A lower bound worked in full for the 2-cyanoallyl radical (C₄H₄N), (3e, 3o)

The model geometry is planar C2v, with these bond lengths in Å: C1–C2, C2–C4 1.38; C2–C3 1.43; C3–N 1.14; C1–H1, C4–H3 1.08; C1–H2, C4–H4 1.07. Angles: C2–C3–N 180°, C4–C2–C1 125°, H1–C1–C2 120°, H2–C1–C2 121°. Dihedral: C4–C2–C1–H1 0°. H is the Coulomb Hamiltonian of 3 electrons in the 3 natural orbitals of a ²A₂ CASSCF/cc-pVDZ solution, with 16 inner orbitals (10 a₁, 1 b₁, 5 b₂) kept full.

Orbitals (C2v labels; main atomic weights):
1 (b₁): π(C3–N); N 2p 54%, C3 2p 44%
2 (a₂): nonbonding π; C1/C4 2p 98%
3 (b₁): π*(C3–N); C3 2p 49%, N 2p 46%

With E_pq = Σ_σ a†_pσ a_qσ, and leaving out the constant energy of the nuclei and inner orbitals, H = Σ h_pq E_pq + ½ Σ (pq|rs)(E_pq E_rs − δ_qr E_ps). The integrals below, rounded to whole millihartrees (mEh), define this finite model, whose lower bounds say nothing about the continuum. Those not related to them by permutation symmetry are zero.
h₁₁ = −1182, h₂₂ = −672, h₃₃ = −767, h₁₃ = 23
(11|11) = 530, (22|22) = 371, (33|33) = 555, (11|22) = 178, (11|33) = 527, (22|33) = 190
(12|12) = 3, (13|13) = 155, (23|23) = 7
(11|13) = −52, (12|23) = 5, (13|22) = 33, (13|33) = −47

Enclose its lowest doublet energy E by a trial state and a certificate short enough to check.

Energy bounds are rounded outwards (lower ones down, upper ones up), and floors on eigenvalues are rounded down. Gaps come from the printed energies.

The determinant Φ with occupations |210⟩ has E₀ = 2h₁₁ + h₂₂ + (11|11) + 2(11|22) − (12|12) = −2153. These orthogonal functions have its spin:
E₃₁²Φ/2, with coupling to Φ (13|13) = 155, lies −2h₁₁ + 2h₃₃ − (11|11) + (33|33) − 2(11|22) + 2(22|33) + (12|12) − (23|23) = 875 above it
On Φ and these, H − E₀ has the lower triangle [0; 155, 875]. The coefficients 1, −0.17 give E ≤ −2153 − 27.4125/1.0289 ≤ −2179.64. Full CI, which is numerically exact, gives E ≤ −2179.810, so the correlation energy E₀ − E is 26.810 mEh.

On 3 electrons, H is a sum over pairs of K = (h + h′)/2 + v, where h and h′ act on the pair's two electrons and v is their repulsion. A doublet has on average 1.5 singlet and 1.5 triplet pairs. Each costs at least K's lowest eigenvalue for its spin (the D condition). The normalized pair 11 has 2×(−1182)/2 + 530 = −652.0, and 12 has (−1182 − 672)/2 + 178 ± 3. Here are K's blocks, as rounded lower triangles, each with a floor on its eigenvalues that was proved by exact elimination.
Singlet 11, 13, 22, 33: [−652.0; −57.3, −292.5; 3.0, 7.1, −301.0; 155.0, −50.2, 7.0, −212.0] ≥ −705.0
Singlet 12, 23: [−746.0; 49.5, −522.5] ≥ −756.5
Triplet 12, 23: [−752.0; −39.5, −536.5] ≥ −759.1
Triplet 13: −602.5
So E ≥ −1.5×756.5 − 1.5×759.1 = −2273.4, a gap of 349% of the correlation energy.

Holes give the Q condition. The full shell has the Fock elements F₁₁ = −1182 + 530 + 2×178 − 3 + 2×527 − 155 = 600, F₂₂ = −672 + 371 + 2×178 − 3 + 2×190 − 7 = 425, F₃₃ = −767 + 555 + 2×527 − 155 + 2×190 − 7 = 1060 and F₁₃ = −15, and the energy tr(h + F) = −536. Its 3 holes have −F for h and the same repulsion, and form 1.5 singlet and 1.5 triplet pairs.
Singlet 11, 13, 22, 33: [−70.0; −62.9, −148.0; 3.0, 7.1, −54.0; 155.0, −55.9, 7.0, −505.0] ≥ −557.6
Singlet 12, 23: [−331.5; 45.5, −545.5] ≥ −554.8
Triplet 12, 23: [−337.5; −35.5, −559.5] ≥ −565.1
Triplet 13: −458.0
So E ≥ −536 − 1.5×557.6 − 1.5×565.1 ≥ −2220.1, a gap of 150%.

Subtracting squares first does better. Let γ_pq = ⟨E_pq⟩ and Γ_pq,rs = Σ_στ ⟨a†_pσ a†_qτ a_sτ a_rσ⟩ = Γ_qp,sr = Γ_rs,pq in a real state, so that ⟨H⟩ = Σ h_pq γ_pq + ½ Σ (pr|qs) Γ_pq,rs. ‖B‖² is ⟨B†B⟩ summed over any spin components, and σ_pq = a†_p σ a_q with Pauli's matrices.
s₁ = ‖E₂₂ + 0.41E₁₃ + 0.07E₃₁ − 1‖² = 1 + 0.0049γ₁₁ − γ₂₂ + 0.1681γ₃₃ − 0.96γ₁₃ + 0.173Γ₁₃,₃₁ + Γ₂₂,₂₂ + 0.0574Γ₁₁,₃₃ + 0.96Γ₁₂,₃₂
s₂ = ‖σ₁₃ − 0.17σ₃₁ − 0.02σ₂₂‖² = 0.0867γ₁₁ + 0.0012γ₂₂ + 3γ₃₃ − 2.0578Γ₁₃,₁₃ − 1.0289Γ₁₃,₃₁ − 0.0012Γ₂₂,₂₂ + 1.02Γ₁₁,₃₃ + 0.0664Γ₁₂,₂₃ + 0.0332Γ₁₂,₃₂

In ⟨H⟩ − 172.2s₁ − 137.5s₂, these coefficients change:
constant: −172.2
γ₁₁: −1182 − 0.0049×172.2 − 0.0867×137.5 ≈ −1194.77
γ₂₂: −672 + 172.2 − 0.0012×137.5 ≈ −499.97
γ₃₃: −767 − 0.1681×172.2 − 3×137.5 ≈ −1208.45
γ₁₃: 46 + 0.96×172.2 ≈ 211.31
Γ₁₃,₁₃: 527 + 2.0578×137.5 ≈ 809.95
Γ₁₃,₃₁: 155 − 0.173×172.2 + 1.0289×137.5 ≈ 266.68
Γ₂₂,₂₂: 185.5 − 172.2 + 0.0012×137.5 ≈ 13.47
Γ₁₁,₃₃: 155 − 0.0574×172.2 − 1.02×137.5 ≈ 4.87
Γ₁₂,₂₃: 10 − 0.0664×137.5 = 0.87
Γ₁₂,₃₂: 66 − 0.96×172.2 − 0.0332×137.5 ≈ −103.88
Sharing each, unrounded, among its equal moments gives new integrals, and a new K.
Singlet 11, 13, 22, 33: [−664.77; 1.17, −124.98; 3.00, 7.07, −473.04; 4.87, 8.24, 7.00, −653.45] ≥ −666.59
Singlet 12, 23: [−666.37; 1.32, −657.21] ≥ −666.56
Triplet 12, 23: [−672.37; −0.45, −671.21] ≥ −672.53
Triplet 13: at least −658.35
So E ≥ −172.2 − 1.5×666.59 − 1.5×672.53 = −2180.88, a gap of 4.0%, and with the short trial state −2180.88 ≤ E ≤ −2179.64.

What each square buys, with the weights optimized afresh each time:
square | E ≥ with those up to it | E ≥ with all but it
s₁ | −2205.6 | −2273.3
s₂ | −2180.9 | −2205.6

A semidefinite program over all squares of aa, a†a† and a†a (DQG) certifies −2179.850 (a gap of 0.15%, in 0.02 s). Adding T1 and T2′, the sums of two squares of cubic operators whose three-electron terms cancel, gives −2179.811 (exact but for rounding).